Ground state of 18 particles with the Coulomb repulsion 1/r on a prolate spheroid

18 identical classical particles lie on the spheroid ρ² + (z/1.5)² = 1 (ρ is the distance from the z axis). Each of the 153 pairs adds v = 1/r, with r the straight-line distance. Enclose the lowest energy E₀ over all configurations.

Bounds are rounded outwards (lower ones down, upper ones up). Gaps come from the printed bounds, and shares of the gap are rounded so that they add up.

The tangent in r² at r = 2.18 gives v ≥ 0.68807 − 0.048262r² (rounded outwards). All points lie in a ball of squared radius 2.25, so Σ_pairs r² ≤ 729, and E₀ ≥ 70.0. A regular 18-gon at ρ = 1 has the distances 0.347, 0.684, 1, 1.286, 1.532, 1.732, 1.879, 1.97, 2. Unrounded, they give v = 2.8794, 1.4619, 1.0000, 0.77786, 0.65270, 0.57735, 0.53209, 0.50771, 0.50000, so E₀ ≤ 155.6.

The best of 600 numerical descents (point group D3d), with its particles grouped by place on the meridian, and with distances and energies from the unrounded positions:
particles | ρ | z | azimuths φ (°) | nearest r | Σv within
3 | 0.473 | 1.321 | 0 120 240 | 0.82 | 3.659
3 | 0.868 | 0.745 | 60 180 300 | 0.948 | 1.996
3 | 0.976 | 0.326 | 0 120 240 | 1.017 | 1.775
3 | 0.976 | −0.326 | 60 180 300 | 1.017 | 1.775
3 | 0.868 | −0.745 | 0 120 240 | 0.948 | 1.996
3 | 0.473 | −1.321 | 60 180 300 | 0.82 | 3.659
Pairs between rows add 88.108. The total, verified and rounded up, gives E₀ ≤ 102.968.

Let K(x, x′) = Σ_m K_m(s, s′) cos m(φ − φ′), s being the place on the meridian. If each K_m is a positive semidefinite form in a few functions of s, then Σ_ij K, with i = j included, is a sum of squares. Subtracting it and sharing the one-body terms among the pairs gives E₀ ≥ 153 min [v − 2K(x, x′) + W(x) + W(x′)] with W = −K(x, x)/17. With functions adapted to the trial configuration above, a semidefinite program picks K at sampled positions, and the minimum is then bounded rigorously on small cells that cover all positions. Its dual, the relaxed optimum, is a pair distribution that no configuration need have. The table gives its (uncertified) particle count and mean z in zones cut midway between the rows above. Gaps are relative to 18a|v′(a)| = 19.0, with a = 0.948 the median nearest distance.
functions for m = 0, 1, … | relaxed optimum | lower bound | gap | seconds
5 2 1 | 4.72 at 1.25, 0.91 at 1.06, 3.89 at 0.13, 2.83 at −0.17, 0.99 at −1.06, 4.66 at −1.25 | 95.41 | 40% | 4.1
6 4 3 1 | 2.28 at 1.45, 4.69 at 0.73, 2 at 0.41, 2.47 at −0.43, 4.39 at −0.75, 2.17 at −1.47 | 100.98 | 10% | 4.4
8 6 5 4 2 1 | 2.14 at 1.36, 4.09 at 0.88, 2.97 at 0.14, 2.6 at −0.17, 4.17 at −0.89, 2.03 at −1.37 | 102.765 | 1.1% | 5.0
11 9 8 7 5 4 3 1 | 2.8 at 1.3, 3.19 at 0.83, 3.08 at 0.23, 3.01 at −0.24, 3.16 at −0.83, 2.76 at −1.3 | 102.895 | 0.38% | 7.2
13 12 12 11 9 8 7 5 4 3 1 | 2.51 at 1.32, 3.35 at 0.85, 3.16 at 0.26, 3.09 at −0.27, 3.39 at −0.85, 2.5 at −1.32 | 102.911 | 0.30% | 13

Of the best kernel's gap of 0.057 (with shares from unrounded values), 24% is the trial's Σ_ij K, led by m = 6 (11%), m = 3 (10%) and m = 0 (3%). Passing from sampled positions to whole cells loses 42%, and the rest is pairs above the minimum.

The number n of particles with |z| < 1.5 cos(π/4) ≈ 1.061 is 12 in the trial and 12.88 in the best kernel's relaxed optimum. Adding up the table's zones by their means would give 12.99, but the cut runs through a zone. Once n is fixed, pairs with two, one or no particles there can have separate minima. For n = 12 a new kernel gives 66 × 0.672656 + 72 × 0.67266 + 15 × 0.672628 ≥ 102.916. One more kernel is made for n = 0 to 11 together and one for n = 13 to 18 together (25 s in all), and each n takes the best bound from any kernel, the earlier ones included:
n | E, at least
0 to 1 | 102.921
2 to 3 | 102.920
4 to 5 | 102.919
6 to 7 | 102.918
8 to 9 | 102.917
10 to 16 | 102.916
17 to 18 | 102.917
No value of n is ruled out. In all, 102.916 ≤ E₀ ≤ 102.968, a gap of 0.27% against the tangent's 174%.